H₂⁺ at a bond length of 4 in a spheroidal cavity: from a local energy fitted at a few configurations to a proof

An electron moves around two fixed nuclei on the z axis: A, of charge 1, at z = −2, and B, of charge 1, at z = 2. Its distances are a from A and b from B. A hard wall confines it to a + b ≤ 6. E is the ground-state energy. In atomic units, without the constant Coulomb energy between A and B,
  H = −∇²/2 + V, with V = −1/a − 1/b.
A large variational calculation gives E ≈ −0.33194 (computed). The task is to prove a lower bound without a basis set.

The configurations are |a − b| ≤ 4 ≤ a + b ≤ 6. Let c = (a² + b² − 16)/(2ab), the cosine of the angle between the directions to A and B. The lowest state is unique and has no nodes, so it is a function of a and b that is symmetric in a and b. With Δ = ∇²,
  |∇a|² = 1, |∇b|² = 1, ∇a·∇b = c, Δa = 2/a, Δb = 2/b.

The local energy of φ = exp(−S) is
  W = Hφ/φ = V + ΔS/2 − |∇S|²/2.
For any state ψ of this form, integration by parts gives ⟨ψ|H − W|ψ⟩ = ∫|∇ψ − ψ∇φ/φ|²/2 ≥ 0, so E ≥ inf W (Barta's inequality). Here S must be finite inside the region. It may have cusps, but no kink across a surface, which would add a delta function to W. It is easy to choose the coefficients that maximize the lowest W on a sample of configurations, but that proves nothing, since the optimum tends to push W down wherever it is not sampled. So minimize W numerically to find a counterexample, a simple configuration where W is lower, add it to the sample, and optimize again. The coefficients are rounded one at a time, optimizing the rest again. Rounding can lower W a little. The final bound is a round number just below inf W, and its gap to E comes from the printed numbers. Where W can diverge, the constraint is that its leading coefficient is not negative. Limits are for ε → 0⁺.

Take S = α(a + b) + β ln(6 − a − b) + γ ln(30 + a² + b²) + δ(a²/(20 + a²) + b²/(20 + b²)), for which
  ∂S/∂a = α + 2δa/(20 + a²) − 2δa³/(20 + a²)² + 2γa/(30 + a² + b²) − β/(6 − a − b),
  ∂S/∂b = α + 2δb/(20 + b²) − 2δb³/(20 + b²)² + 2γb/(30 + a² + b²) − β/(6 − a − b),
  ΔS = 2α/a + 2α/b + 6δ/(20 + a²) − 14δa²/(20 + a²)² + 8δa⁴/(20 + a²)³ + 6δ/(20 + b²) − 14δb²/(20 + b²)² + 8δb⁴/(20 + b²)³ + 12γ/(30 + a² + b²) − 4γa²/(30 + a² + b²)² − 4γb²/(30 + a² + b²)² − 8γabc/(30 + a² + b²)² − 2β/(a(6 − a − b)) − 2β/(b(6 − a − b)) − 2β/(6 − a − b)² − 2βc/(6 − a − b)².
The last two terms of S were picked by scanning about 25 simple ones, with constants sized from the variational wave function. That scan already optimized S over all configurations, and proved E ≥ −0.361 with
  S = 0.53(a + b) − ln(6 − a − b) − 2.94 ln(30 + a² + b²) + 0.6(a²/(20 + a²) + b²/(20 + b²)).
Here the coefficients are found again from a sample, and the known optimum's gap to E sets how finely to round, and when to stop.

Begin with a sample of typical configurations, drawn at random from the variational wave function and moved to the nearest points of a coarse grid:
  a = 4.1, b = 1.1 (on the side of B): W ≈ −1.153 + 1.153α − 3.354β + 0.1076γ + 0.1405δ − (1.106α − 1.383β + 0.1198γ + 0.1211δ)² − (0.05504γ + 0.01023δ)²
  a = 3.8, b = 0.2 (between A and B, on the side of B): W ≈ −5.26 + 5.26α − 2.63β + 0.122γ + 0.171δ − (0.114γ + 0.0765δ)²
  a = 2.6, b = 2.2 (on the side of B): W ≈ −0.8392 + 0.8392α − 1.127β + 0.1359γ + 0.1275δ − (0.7845α − 0.6537β + 0.09052γ + 0.1129δ)² − (0.01131γ + 0.001537δ)²
  a = 3.9, b = 0.9 (on the side of B): W ≈ −1.37 + 1.37α − 1.84β + 0.115γ + 0.152δ − (α − 0.835β + 0.104γ + 0.105δ)² − (0.0651γ + 0.0213δ)²
  a = 2.5, b = 1.5 (between A and B, on the side of B): W ≈ −1.067 + 1.067α − 0.5333β + 0.1545γ + 0.1643δ − (0.03673γ + 0.01692δ)²

Round 1. The best coefficients for the sample are about δ = 0.61, γ = −2.58, β = −1.1 and α = 0.442, and the lowest W in it is then −0.315. That is above the computed E, so W must be lower somewhere else.
A counterexample is a = 5 − ε, b = 1 − ε (at the wall, on the axis, on the side of B), where
  ε²W → −β²/2 − β/2.
With these coefficients that is −0.055, so W → −∞. Add it to the sample.

Round 2. The best coefficients for the sample are about δ = 0.56, γ = −2.66, β = −1 and α = 0.493, and the lowest W in it is then −0.335.
A counterexample is a = 4 + ε, b = ε (at B), where
  εW → α − β/2 − 1.
With these coefficients that is −0.0070, so W → −∞. Add it to the sample.

Round 3. The best coefficients for the sample are about δ = 0.54, γ = −2.7, β = −1 and α = 0.5, and the lowest W in it is then −0.337.
A counterexample is a = 4.001, b = 0.001 (on the axis, on the side of B), where
  W ≈ −1000.25 + 1000.25α − 501.1266β + 0.1152794γ + 0.1688454δ − (1.414214α − 0.7078146β + 0.1230152γ + 0.08735087δ)².
With these coefficients that is −0.495. Add it to the sample.

Round 4. The best coefficients for the sample are about δ = 0.54, γ = −2.7, β = −1 and α = 0.501, and the lowest W in it is then −0.336.
A counterexample is a = 4.1, b = 0.1 (on the axis, on the side of B), where
  W ≈ −10.244 + 10.244α − 6.3083β + 0.11206γ + 0.16707δ − (1.4142α − 0.78567β + 0.12686γ + 0.092649δ)².
With these coefficients that is −0.460. Add it to the sample.

Round 5. The best coefficients for the sample are about δ = 0.48, γ = −2.76, β = −1 and α = 0.517, and the lowest W in it is then −0.340.
A counterexample is a = 4.2, b = 0.2 (on the axis, on the side of B), where
  W ≈ −5.238 + 5.238α − 4.055β + 0.1088γ + 0.1649δ − (1.414α − 0.8839β + 0.1305γ + 0.09793δ)².
With these coefficients that is −0.391. Add it to the sample.

Round 6. The best coefficients for the sample are about δ = 0.42, γ = −2.84, β = −1 and α = 0.534, and the lowest W in it is then −0.343.
A counterexample is a = 4.3, b = 0.3 (on the axis, on the side of B), where
  W ≈ −3.566 + 3.566α − 3.567β + 0.1056γ + 0.1623δ − (1.414α − 1.01β + 0.1339γ + 0.1031δ)².
With these coefficients that is −0.366. Add it to the sample.

Round 7. The best coefficients for the sample are about δ = 0.36, γ = −2.92, β = −1 and α = 0.552, and the lowest W in it is then −0.347.
A counterexample is a = 2.2, b = 2.2 (in the midplane), where
  W ≈ −0.9091 + 0.9091α − 0.7038β + 0.1469γ + 0.144δ − (0.5892α − 0.3682β + 0.06533γ + 0.08403δ)².
With these coefficients that is −0.365. Add it to the sample.

Round 8. The best coefficients for the sample are about δ = 0.71, γ = −3, β = −1 and α = 0.53, and the lowest W in it is then −0.358.
A counterexample is a = 2.3, b = 2.3 (in the midplane), where
  W ≈ −0.8696 + 0.8696α − 0.87β + 0.1416γ + 0.1353δ − (0.6984α − 0.4988β + 0.07916γ + 0.1005δ)².
With these coefficients that is −0.361. Add it to the sample.

Round 9. The best coefficients for the sample are about δ = 0.5, γ = −2.92, β = −1 and α = 0.544, and the lowest W in it is then −0.359.
A counterexample is a = 4.4, b = 0.4 (on the axis, on the side of B), where
  W ≈ −2.73 + 2.73α − 3.66β + 0.102γ + 0.159δ − (1.41α − 1.18β + 0.137γ + 0.108δ)².
With these coefficients that is −0.367. Add it to the sample.

Round 10. The best coefficients for the sample are about δ = 0.56, γ = −2.94, β = −1 and α = 0.537, and the lowest W in it is then −0.360.
No configuration is much lower now. With S = 0.537(a + b) − ln(6 − a − b) − 2.94 ln(30 + a² + b²) + 0.56(a²/(20 + a²) + b²/(20 + b²)), the inequality W ≥ −0.362, with its denominators cleared, was verified rigorously for all configurations by Bernstein subdivision. That proves E ≥ −0.362, which leaves a gap of 0.030 to the computed E. This bound is worse than the −0.361 that the scan had already proved. Without rounding, the lowest W in the sample could reach −0.359 (computed). So no coefficients can give more than about that, and the rest of the gap needs more terms.